Certified bond orders and spin correlations of an acyclic C₁₂H₁₄ non-Kekulé diradical in the Hubbard model

The molecule is C₁₂H₁₄, with the SMILES [CH2]C(=C)C(=C)C(=CC=C)C([CH2])=C. Its 12 carbons, numbered in that order, have one π orbital each, and the 11 bonds are 1–2–3, 4–5, 6–7–8–9, 10–11, 2–4, 4–6, 6–10 and 10–12. The Hamiltonian is H = −t Σ hᵢⱼ + U Σ nᵢ↑nᵢ↓, where hᵢⱼ = Σσ (c†ᵢσ cⱼσ + h.c.) hops along a bond. Here t = 1 and U = 4, so energies are in units of t.

Consider the lowest state of this finite lattice model with 12 π electrons and total spin S = Sᶻ = 0, or the equal mixture if there are several. We bound its expectation values of 12 local operators X, such as h₈₉, n₁₁↑n₁₁↓ and S₈·S₉. A bond's order is ⟨hᵢⱼ⟩/2.

Bounds are rounded outwards (lower ones down, upper ones up). Ratios and percentages come from the printed numbers.

The Hückel levels are ±2.252, ±1.709, ±1.414, ±0.921, ±0.399 and 0 (twice), so 12 free electrons leave an open shell, with two in the two orbitals at 0. A Lanczos vector of spin 0 over 853,776 determinants shows that the lowest singlet has ⟨H⟩ ≤ −6.1334, against −5.0735 for the best determinant found, a correlation energy of 1.0599. So that singlet's ⟨X⟩ lies between the least and greatest values over all moments that obey its ceiling on ⟨H⟩, make ⟨A†B⟩ a positive semidefinite matrix, and have ⟨A†Z⟩ = 0 for Z = Σnᵢ − 12 and the total Sᶻ and S⁺. They are also invariant under spin rotations, particle–hole conjugation and the four permutations of the atoms that preserve H. A and B run over 1, cᵢσ, nᵢ, nᵢ↑nᵢ↓, cᵢ↑cᵢ↓ and the spins Sᵢ and the families below, together with adjoints, spin-rotated images and i ↔ j.

level | added | moments | ⟨H⟩ ≥ | room under the ceiling | room/correlation energy | seconds for all X
1 | nᵢ↓cᵢ↑ on the 12 atoms | 290 | −7.2248 | 1.0914 | 103% | 3.8
2 | Sᶻᵢcⱼ↑ + S⁻ᵢcⱼ↓ on the 11 bonds | 502 | −6.5632 | 0.4298 | 41% | 7.4
3 | Sᶻᵢcₖ↑ + S⁻ᵢcₖ↓ on the 14 pairs i, k two bonds apart; c†ᵢσ cⱼσ′ and cᵢσ cⱼσ′ on the 11 bonds; c†ⱼ↓cᵢ↑cᵢ↓ on the 11 bonds | 1600 | −6.2771 | 0.1437 | 14% | 76
4 | stationarity conditions, ⟨[H, A†B]⟩ = 0, true of any eigenstate, for A and B of the form cᵢ↑ or nᵢ↓cᵢ↑ | 1652 | −6.2682 | 0.1348 | 13% | 93

Each end of each interval on ⟨X⟩ has its own verified certificate.

X | level 1 | level 2 | level 3 | level 4 | symmetry-averaged trial state
h₁₂ | [0.09, 1.42] | [0.45, 1.34] | [0.683, 1.223] | [0.822, 1.066] | 0.996
h₂₄ | [−0.53, 1.73] | [−0.09, 1.44] | [0.217, 1.143] | [0.333, 0.997] | 0.622
h₄₅ | [−0.41, 1.97] | [0.20, 1.81] | [0.619, 1.600] | [0.791, 1.384] | 1.213
h₄₆ | [−0.52, 1.80] | [−0.06, 1.52] | [0.275, 1.223] | [0.373, 1.094] | 0.686
h₆₇ | [−0.47, 1.90] | [0.16, 1.72] | [0.589, 1.518] | [0.710, 1.344] | 1.120
h₈₉ | [−0.38, 1.99] | [0.24, 1.86] | [0.648, 1.660] | [0.814, 1.408] | 1.270
h₈₉ − h₂₄ | [−1.44, 2.10] | [−0.70, 1.59] | [−0.192, 1.196] | [0.052, 0.966] | 0.648
n₁₀↑n₁₀↓ | [0.00, 0.39] | [0.03, 0.25] | [0.063, 0.187] | [0.103, 0.154] | 0.120
n₁₁↑n₁₁↓ | [0.000, 0.199] | [0.009, 0.137] | [0.024, 0.102] | [0.042, 0.076] | 0.057
S₂·S₄ | [−0.72, 0.72] | [−0.54, 0.19] | [−0.355, 0.067] | [−0.329, 0.058] | −0.122
S₈·S₉ | [−0.75, 0.75] | [−0.72, 0.05] | [−0.652, −0.218] | [−0.607, −0.250] | −0.523
S₁₁·S₁₂ | [−0.75, 0.75] | [−0.65, 0.74] | [−0.257, 0.228] | [−0.236, 0.211] | 0.196

Level 4 proves that bond 8–9 has a higher order than 2–4. No level proves that the spins on atoms 11 and 12 are ferromagnetically correlated, as in the trial state. Subtracting level 4's intervals of h₈₉ and h₂₄ would give [−0.183, 1.075], 1.38 times as wide as bounding the difference itself. Stationarity narrows the intervals by 8% for S₁₁·S₁₂ up to 59% for n₁₀↑n₁₀↓.

A worse trial state raises the ceiling. At level 3 the interval for h₂₄ then grows like this:

ceiling raised by | room | interval | width/√room
0 | 0.1437 | [0.217, 1.143] | 2.4
0.1 | 0.2437 | [0.083, 1.276] | 2.4
0.4 | 0.5437 | [−0.192, 1.532] | 2.3
2 | 2.1437 | [−1.032, 1.981] | 2.1

From the first row to the third, the width goes as the room to the power 0.47, near the ½ expected if the least energy at fixed ⟨X⟩ is quadratic in ⟨X⟩.